A sum of squares for a Heisenberg magnet on a triangle with three tails

Site i has spin sᵢ and spin vector Sᵢ (ħ = 1). Enclose the lowest eigenvalue E₀ of
  H = −S₁·S₂ − S₁·S₃ − S₁·S₄ + S₂·S₃ + 2S₂·S₅ + 2S₃·S₆, with all spins 1/2

The aim is to write the energy as a constant plus squares A†A, whose means cannot be negative. Write [i j] for 4Sᵢ·Sⱼ. For spins ½, [i j]² = 3 − 2[i j] and [i j][j k] + [j k][i j] = 2[i k]. H is unchanged by the site permutation (2 3)(5 6). Average the ground state over the group that this generates, and write ≃ between operators that then have equal means. Let K = 4H ≃ −2[1 2] − [1 4] + [2 3] + 4[2 5], and take
  A₁ = 9 + [1 5] + [2 3] + 3[2 5]
    A₁² = 114 + 16[1 5] + 16[2 3] + 36[2 5] + 2[1 5][2 3] + 6[1 2] + 6[3 5] ≃ 114 + 16[1 5] + 16[2 3] + 36[2 5] + 2[1 5][2 3] + 6[1 2] + 6[2 6]
  A₂ = 10 − 2[1 3] − [3 5] + 3[3 6]
    A₂² = 142 − 48[1 3] − 22[3 5] + 42[3 6] + 4[1 5] − 12[1 6] − 6[5 6] ≃ 142 − 48[1 2] − 22[2 6] + 42[2 5] − 8[1 5] − 6[5 6]
  A₃ = 4[1 2] + 6[1 3] + 3[1 5] + 6[1 6] − [2 3]
    A₃² = 294 − 44[1 2] + 46[2 3] + 24[2 5] + 48[2 6] − 80[1 3] + 36[3 5] + 72[3 6] − 18[1 5] + 36[5 6] − 6[1 5][2 3] − 72[1 6] − 12[1 6][2 3] ≃ 294 − 124[1 2] + 46[2 3] + 96[2 5] + 84[2 6] − 90[1 5] + 36[5 6] − 18[1 5][2 3]
Let W = 9A₁² + 6A₂² + A₃², and compare it with the energy term by term:
operator | coefficient in W | in 180K
[1 2] | 9·6 + 6·(−48) − 124 = −358 | −360
[1 4] | 0 | −180
[2 3] | 9·16 + 46 = 190 | 180
[2 5] | 9·36 + 6·42 + 96 = 672 | 720
[1 5] | 9·16 + 6·(−8) − 90 = 6 | 0
[1 5][2 3] | 9·2 − 18 = 0 | 0
[2 6] | 9·6 + 6·(−22) + 84 = 6 | 0
[5 6] | 6·(−6) + 36 = 0 | 0
1 | 9·114 + 6·142 + 294 = 2172 | 0
So 180K ≃ W − 2172 − 2[1 2] − 180[1 4] − 10[2 3] + 48[2 5] − 6[1 5] − 6[2 6]. As ⟨W⟩ ≥ 0 and each bracket is −3 or 1, 4E₀ ≥ (−2172 − 2 − 180 − 10 − 144 − 6 − 6)/180 = −14.

For an upper bound, take the state with
  the singlets S₂·S₅ = S₃·S₆ = −3/4
  S₁ᶻ = S₄ᶻ = 1/2
A bond between separate factors of the state gives ⟨Sᵢᶻ⟩⟨Sⱼᶻ⟩. This gives ⟨H⟩ = −(1/2)·(1/2) + 2·(−3/4) + 2·(−3/4) = −13/4 = −3.25.

Hence −3.5 ≤ E₀ ≤ −3.25, a gap of 7.7% of the trial energy's depth below the spectrum's mean (at 0). Numerically (uncertified) E₀ ≈ −3.4055, so the upper bound has 62% of the slack.